The order of levels in a quadratic-plus-quartic potential in three dimensions

(a) A particle in three dimensions has H = −∇² + V with V = r⁴/2 + r²/4 (ħ²/2m = 1). Let E(n, ℓ) be the level with n radial nodes and angular momentum ℓ ≥ 0. Place E(1, 0) among the nodeless levels E(0, ℓ).
(b) As in (a), with V = 4r⁴ + r²/4.
(c) As in (a), with V = 9r⁴ + r²/4.

Bounds are rounded outwards (lower ones down, upper ones up). Percentages come from the rounded numbers as printed.

(a) Sector ℓ = 0. Here ∇²ψ = ψ″ + 2ψ′/r, with weight r². The harmonic potential V₀ = 9r²/4 has levels eₙ = (3/2)(4n + 3). Since
  V − V₀ + 2 = r⁴/2 − 2r² + 2 = (1/2)(r² − 2)² ≥ 0
min–max gives E(1, 0) ≥ 21/2 − 2 = 17/2.

Take φ = e^(−5r²/6) and the orthogonal χ = (r² − 9/10)φ. Matrix elements are taken as (g, Hh) = ∫(g′h′ + Vgh). Averaging over the normalized φ², ⟨rⁿ⁺²⟩/⟨rⁿ⟩ = 3(n + 3)/10, so ⟨r²⟩ = 9/10, ⟨r⁴⟩ = 27/20, ⟨r⁶⟩ = 567/200 and ⟨r⁸⟩ = 15309/2000. Then
  (φ, Hφ) = ⟨r⁴/2 + 109r²/36⟩ = 27/40 + 109/40 = 17/5
  (φ, Hχ) = ⟨r⁶/2 + 116r⁴/45 − 727r²/120⟩ = 567/400 + 87/25 − 2181/400 = −111/200
  (χ, Hχ) = ⟨r⁸/2 + 383r⁶/180 − 7027r⁴/600 + 4981r²/400⟩ = 15309/4000 + 24129/4000 − 63243/4000 + 44829/4000 = 657/125
  ‖χ‖² = ⟨r⁴ − 9r²/5 + 81/100⟩ = 27/20 − 81/50 + 81/100 = 27/50
The Ritz values solve (E − 17/5)(E − 146/15) = 1369/2400, so E(0, 0) ≤ 197/30 − √((19/6)² + 1369/2400) < 3.32 and E(1, 0) ≤ 197/30 + √((19/6)² + 1369/2400) < 9.83.

Sector ℓ = 1, where ψ = rf(r) times a harmonic and the weight is r⁴. The state f = e^(−ar²/2) has ⟨rⁿ⁺²⟩/⟨rⁿ⟩ = (n + 5)/(2a), and kinetic energy 5a/2. So ⟨H⟩ = 5a/2 + 35/(8a²) + 5/(8a), which has a minimum near a = 1.57, and a = 3/2 gives E(0, 1) ≤ 15/4 + 35/18 + 5/12 = 55/9 < 6.12.

Sector ℓ = 3, where ψ = r³f(r) times a harmonic and the weight is r⁸. Here H ≥ inf U with U = V + div W − W² and div W = W′ + 8W/r. For W = 3r/2,
  div W = 27/2 and W² = 9r²/4
  U = r⁴/2 − 2r² + 27/2
  U − 23/2 = r⁴/2 − 2r² + 2 = (1/2)(r² − 2)² ≥ 0
so E(0, 3) ≥ 23/2 = 11.5.

So E(0, 1) < E(1, 0) < E(0, 3), with 8.50 ≤ E(1, 0) ≤ 9.83, a width of 21% of its numerical height above E(0, 0). These bounds don't place E(0, 2). Numerically (uncertified), E(1, 0) ≈ 9.727, E(0, 0) ≈ 3.293, E(0, 1) ≈ 6.054, E(0, 2) ≈ 9.136 and E(0, 3) ≈ 12.482.

(b) Sector ℓ = 0. Here ∇²ψ = ψ″ + 2ψ′/r, with weight r². The harmonic potential V₀ = 9r² has levels eₙ = 3(4n + 3). Since
  V − V₀ + 29/6 = 4r⁴ − 35r²/4 + 29/6 = 4(r² − 35/32)² + 37/768 ≥ 0
min–max gives E(1, 0) ≥ 21 − 29/6 = 97/6.

Take φ = e^(−7r²/4) and the orthogonal χ = (r² − 3/7)φ. Averaging over the normalized φ², ⟨rⁿ⁺²⟩/⟨rⁿ⟩ = (n + 3)/7, so ⟨r²⟩ = 3/7, ⟨r⁴⟩ = 15/49, ⟨r⁶⟩ = 15/49 and ⟨r⁸⟩ = 135/343. Then
  (φ, Hφ) = ⟨4r⁴ + 25r²/2⟩ = 60/49 + 75/14 = 645/98
  (φ, Hχ) = ⟨4r⁶ + 151r⁴/14 − 173r²/14⟩ = 60/49 + 2265/686 − 519/98 = −264/343
  (χ, Hχ) = ⟨4r⁸ + 127r⁶/14 − 1175r⁴/49 + 1205r²/98⟩ = 540/343 + 1905/686 − 17625/2401 + 3615/686 = 5475/2401
  ‖χ‖² = ⟨r⁴ − 6r²/7 + 9/49⟩ = 15/49 − 18/49 + 9/49 = 6/49
The Ritz values solve (E − 645/98)(E − 1825/98) = 11616/2401, so E(0, 0) ≤ 1235/98 − √((295/49)² + 11616/2401) < 6.20 and E(1, 0) ≤ 1235/98 + √((295/49)² + 11616/2401) < 19.02.

Sector ℓ = 1, where ψ = rf(r) times a harmonic and the weight is r⁴. The state f = e^(−ar²/2) has ⟨rⁿ⁺²⟩/⟨rⁿ⟩ = (n + 5)/(2a), and kinetic energy 5a/2. So ⟨H⟩ = 5a/2 + 35/a² + 5/(8a), which has a minimum near a = 3.06, and a = 3 gives E(0, 1) ≤ 15/2 + 35/9 + 5/24 = 835/72 < 11.60.

Sector ℓ = 3, where ψ = r³f(r) times a harmonic and the weight is r⁸. Here H ≥ inf U with U = V + div W − W² and div W = W′ + 8W/r. For W = 3r,
  div W = 27 and W² = 9r²
  U = 4r⁴ − 35r²/4 + 27
  U − 133/6 = 4r⁴ − 35r²/4 + 29/6 = 4(r² − 35/32)² + 37/768 ≥ 0
so E(0, 3) ≥ 133/6 > 22.16.

So E(0, 1) < E(1, 0) < E(0, 3), with 16.16 ≤ E(1, 0) ≤ 19.02, a width of 23% of its numerical height above E(0, 0). These bounds don't place E(0, 2). Numerically (uncertified), E(1, 0) ≈ 18.730, E(0, 0) ≈ 6.173, E(0, 1) ≈ 11.493, E(0, 2) ≈ 17.479 and E(0, 3) ≈ 24.011.

(c) Sector ℓ = 0. Here ∇²ψ = ψ″ + 2ψ′/r, with weight r². The harmonic potential V₀ = 16r² has levels eₙ = 4(4n + 3). Since
  V − V₀ + 441/64 = 9r⁴ − 63r²/4 + 441/64 = 9(r² − 7/8)² ≥ 0
min–max gives E(1, 0) ≥ 28 − 441/64 = 1351/64.

Take φ = e^(−9r²/4) and the orthogonal χ = (r² − 1/3)φ. Averaging over the normalized φ², ⟨rⁿ⁺²⟩/⟨rⁿ⟩ = (n + 3)/9, so ⟨r²⟩ = 1/3, ⟨r⁴⟩ = 5/27, ⟨r⁶⟩ = 35/243 and ⟨r⁸⟩ = 35/243. Then
  (φ, Hφ) = ⟨9r⁴ + 41r²/2⟩ = 5/3 + 41/6 = 17/2
  (φ, Hχ) = ⟨9r⁶ + 35r⁴/2 − 95r²/6⟩ = 35/27 + 175/54 − 95/18 = −20/27
  (χ, Hχ) = ⟨9r⁸ + 29r⁶/2 − 92r⁴/3 + 221r²/18⟩ = 35/27 + 1015/486 − 460/81 + 221/54 = 437/243
  ‖χ‖² = ⟨r⁴ − 2r²/3 + 1/9⟩ = 5/27 − 2/9 + 1/9 = 2/27
The Ritz values solve (E − 17/2)(E − 437/18) = 200/27, so E(0, 0) ≤ 295/18 − √((71/9)² + 200/27) = 295/18 − √5641/9 < 8.05 and E(1, 0) ≤ 295/18 + √((71/9)² + 200/27) = 295/18 + √5641/9 < 24.74.

Sector ℓ = 1, where ψ = rf(r) times a harmonic and the weight is r⁴. The state f = e^(−ar²/2) has ⟨rⁿ⁺²⟩/⟨rⁿ⟩ = (n + 5)/(2a), and kinetic energy 5a/2. So ⟨H⟩ = 5a/2 + 315/(4a²) + 5/(8a), which has a minimum near a = 4.00, and a = 4 gives E(0, 1) ≤ 10 + 315/64 + 5/32 = 965/64 < 15.08.

Sector ℓ = 3, where ψ = r³f(r) times a harmonic and the weight is r⁸. Here H ≥ inf U with U = V + div W − W² and div W = W′ + 8W/r. For W = 4r,
  div W = 36 and W² = 16r²
  U = 9r⁴ − 63r²/4 + 36
  U − 29 = 9r⁴ − 63r²/4 + 7 = 9(r² − 7/8)² + 7/64 ≥ 0
so E(0, 3) ≥ 29.

So E(0, 1) < E(1, 0) < E(0, 3), with 21.10 ≤ E(1, 0) ≤ 24.74, a width of 22% of its numerical height above E(0, 0). These bounds don't place E(0, 2). Numerically (uncertified), E(1, 0) ≈ 24.409, E(0, 0) ≈ 8.012, E(0, 1) ≈ 14.946, E(0, 2) ≈ 22.758 and E(0, 3) ≈ 31.288.